Forces and potentials from energy bounds for ¹Σg⁺, ³Σu⁺ and ¹Σu⁺ in Li₂⁴⁺ beside two charges −1 (line, R = 0.8 bohr)

Two electrons move in the continuum around fixed point charges: Li(1), X(1), X(2) and Li(2) lie on a line in that order, with spacing R, where R = 0.8. In atomic units Ĥ = h₁ + h₂ + 1/r₁₂, with h = −∇²/2 − 3/r_Li(1) + 1/r_X(1) + 1/r_X(2) − 3/r_Li(2). Energies omit the Coulomb energy among the centres, −2·3/0.8 + 1/0.8 − 2·3/1.6 + 9/2.4 = −6.25. The point group is D∞h, of whose rotations about the z axis only multiples of 45° are used to sort the states. In each of the sectors ¹Σg⁺ (totally symmetric), ³Σu⁺ (transforming like z) and ¹Σu⁺, the levels are E₀ ≤ E₁ ≤ …, with each multiplet counted once. What does an enclosure of E₀ prove about the exact state?

Bounds are rounded outwards (lower ones and ρ down, upper ones up), and the factor 2λ + 2c − s is rounded up. Relative widths come from the printed numbers.

Certified lower bounds on the levels of h include −3.963 (1σg), −3.931 (1σu), −1.217 (2σg) and −1.093 (2σu). Their sums bound the levels of Ĥ, as the repulsion is positive. Bazley's projection, 1/r₁₂ ≥ (Q r₁₂ Q)⁻¹ with Q spanned by the pairs of 31 orbitals, restores part of it:

sector | some low configurations without repulsion | Bazley's E₀ ≥ | Bazley's E₁ ≥
¹Σg⁺ | (1σg)² −7.926, (1σu)² −7.862, 1σg 2σg −5.180 | −7.500 | −6.397
³Σu⁺ | 1σg 1σu −7.894, 1σu 2σg −5.148, 1σg 2σu −5.056 | −7.499 | −4.815
¹Σu⁺ | 1σg 1σu −7.894, 1σu 2σg −5.148, 1σg 2σu −5.056 | −6.398 | −4.816

A normalized ψ of K correlated Gaussians has λ = ⟨Ĥ⟩ and r = (Ĥ − λ)ψ. Even with half its kinetic energy, h is certified to stay above −10.8. So with T the electrons' kinetic energy and any s > 0, Ĥ + c ≥ (T + s)/2 for c = 21.6 + s/2. Given ρ ≤ E₁ and μ ≥ ⟨r|(Ĥ + c)⁻¹|r⟩, the weighted Temple inequality bounds λ − E₀ by ε = μ(ρ + c)/(ρ − λ). Where Bazley's bound on E₀ is closer, ε is the distance to that. The part χ of ψ orthogonal to the exact state lies above ρ and has ⟨χ|Ĥ − E₀|χ⟩ ≤ ε, so ‖χ‖² ≤ b = ε/(ρ − λ) and ⟨χ|T|χ⟩ ≤ τ = 2ε + (2λ + 2c − s)b. By hydrogen's inequality ⟨χ|1/r|χ⟩ ≤ ‖χ‖‖∇χ‖, its 1/r₁₂ is at most √(bτ), and its Σ1/r over both electrons twice that. For an operator A ≥ 0, √⟨A⟩ obeys the triangle inequality, so the exact mean lies between the two values (√⟨ψ|A|ψ⟩ ± √⟨χ|A|χ⟩)², once the larger is divided by 1 − b. Each step is rounded outwards, with μ covering the rounding of λ, and each ± has one more unit in its last digit for the rounding of the root before it.

¹Σg⁺ has ρ = −6.397, s = 5 and c = 24.1. Some smaller bases give:

K | λ | μ | ε | b | τ | √(T in ψ) ± √τ | exact T
16 | −7.4932 | 0.00296 | 0.0068 | 0.00621 | 0.189 | 2.927 ± 0.436 | [6.2, 11.4]
32 | −7.49446 | 0.000456 | 0.00554 | 0.00505 | 0.154 | 2.926 ± 0.394 | [6.4, 11.1]
64 | −7.494626 | 3.24×10⁻⁵ | 0.000523 | 0.000477 | 0.0146 | 2.926 ± 0.122 | [7.8, 9.3]

At K = 128 (30 s), λ = −7.4946382 and μ = 2.34×10⁻⁶. Rounding up, ε = 0.0000378, b = 0.0000378/1.0976382 = 3.45×10⁻⁵, τ = 2·0.0000378 + 28.22·3.45×10⁻⁵ = 0.00105 and √(bτ) = 0.000191.

A | mean in ψ | its root ± √(bound in χ) | exact mean | relative width
T | 8.56396 | 2.9264 ± 0.0326 | [8.37, 8.76] | 4.6%
1/r₁₂ | 0.39740 | 0.6304 ± 0.0140 | [0.379, 0.416] | 9.3%
Σ1/r_Li(1) | 3.32065 | 1.8223 ± 0.0197 | [3.24, 3.40] | 4.8%
Σ1/r_X(1) | 1.73394 | 1.3168 ± 0.0197 | [1.68, 1.79] | 6.3%

³Σu⁺ has ρ = −4.815, s = 5 and c = 24.1. Some smaller bases give:

K | λ | μ | ε | b | τ | √(T in ψ) ± √τ | exact T
16 | −7.4926 | 0.00248 | 0.0064 | 0.00240 | 0.0806 | 2.929 ± 0.285 | [6.9, 10.4]
32 | −7.49355 | 0.000269 | 0.00194 | 0.000725 | 0.0244 | 2.928 ± 0.158 | [7.6, 9.6]
64 | −7.493652 | 2.03×10⁻⁵ | 0.000147 | 5.49×10⁻⁵ | 0.00185 | 2.9285 ± 0.0432 | [8.32, 8.84]

At K = 128 (29 s), λ = −7.4936593 and μ = 1.99×10⁻⁶. Rounding up, ε = 0.0000144, b = 0.0000144/2.6786593 = 5.38×10⁻⁶, τ = 2·0.0000144 + 28.22·5.38×10⁻⁶ = 0.000181 and √(bτ) = 3.13×10⁻⁵.

A | mean in ψ | its root ± √(bound in χ) | exact mean | relative width
T | 8.57601 | 2.9285 ± 0.0136 | [8.49, 8.66] | 2.0%
1/r₁₂ | 0.396533 | 0.62971 ± 0.00561 | [0.389, 0.404] | 3.8%
Σ1/r_Li(1) | 3.322145 | 1.82268 ± 0.00793 | [3.293, 3.352] | 1.8%
Σ1/r_X(1) | 1.733333 | 1.31656 ± 0.00793 | [1.712, 1.755] | 2.5%

¹Σu⁺ has ρ = −4.816, s = 5 and c = 24.1. Some smaller bases give:

K | λ | μ | ε | b | τ | √(T in ψ) ± √τ | exact T
32 | −6.2433 | 0.00101 | 0.0137 | 0.00960 | 0.323 | 2.602 ± 0.570 | [4.1, 10.2]
64 | −6.24368 | 8.38×10⁻⁵ | 0.00114 | 0.000799 | 0.0269 | 2.602 ± 0.166 | [5.9, 7.7]
128 | −6.243717 | 8.34×10⁻⁶ | 0.000113 | 7.92×10⁻⁵ | 0.00266 | 2.6024 ± 0.0517 | [6.50, 7.05]

At K = 256 (100 s), λ = −6.2437196 and μ = 1.53×10⁻⁶. Rounding up, ε = 0.0000207, b = 0.0000207/1.4277196 = 1.45×10⁻⁵, τ = 2·0.0000207 + 30.72·1.45×10⁻⁵ = 0.000487 and √(bτ) = 8.41×10⁻⁵.

A | mean in ψ | its root ± √(bound in χ) | exact mean | relative width
T | 6.77257 | 2.6024 ± 0.0222 | [6.65, 6.89] | 3.5%
1/r₁₂ | 1.476879 | 1.21527 ± 0.00919 | [1.454, 1.500] | 3.1%
Σ1/r_Li(1) | 2.97916 | 1.7260 ± 0.0131 | [2.934, 3.025] | 3.1%
Σ1/r_X(1) | 1.69088 | 1.3003 ± 0.0131 | [1.656, 1.726] | 4.1%

The total energy E is E₀ ∈ [λ − ε, λ] plus the centres' own −6.25. The virial theorem gives the force on a uniform stretch, −R dE/dR = E + ⟨T⟩:

state | E | E + ⟨T⟩ | dE/dR | the frame tends to
¹Σg⁺ | [−13.7447, −13.7446] | [−5.3747, −4.9846] | [6.23, 6.72] | shrink
³Σu⁺ | [−13.7437, −13.7436] | [−5.2537, −5.0836] | [6.35, 6.57] | shrink
¹Σu⁺ | [−12.4938, −12.4937] | [−5.8438, −5.6037] | [7.00, 7.31] | shrink

The exact means are ordered (with overlapping ones in braces) as follows.
T: ¹Σu⁺ < {¹Σg⁺, ³Σu⁺}
1/r₁₂: {¹Σg⁺, ³Σu⁺} < ¹Σu⁺
Σ1/r_Li(1): ¹Σu⁺ < {¹Σg⁺, ³Σu⁺}
Σ1/r_X(1): {¹Σu⁺, ¹Σg⁺, ³Σu⁺}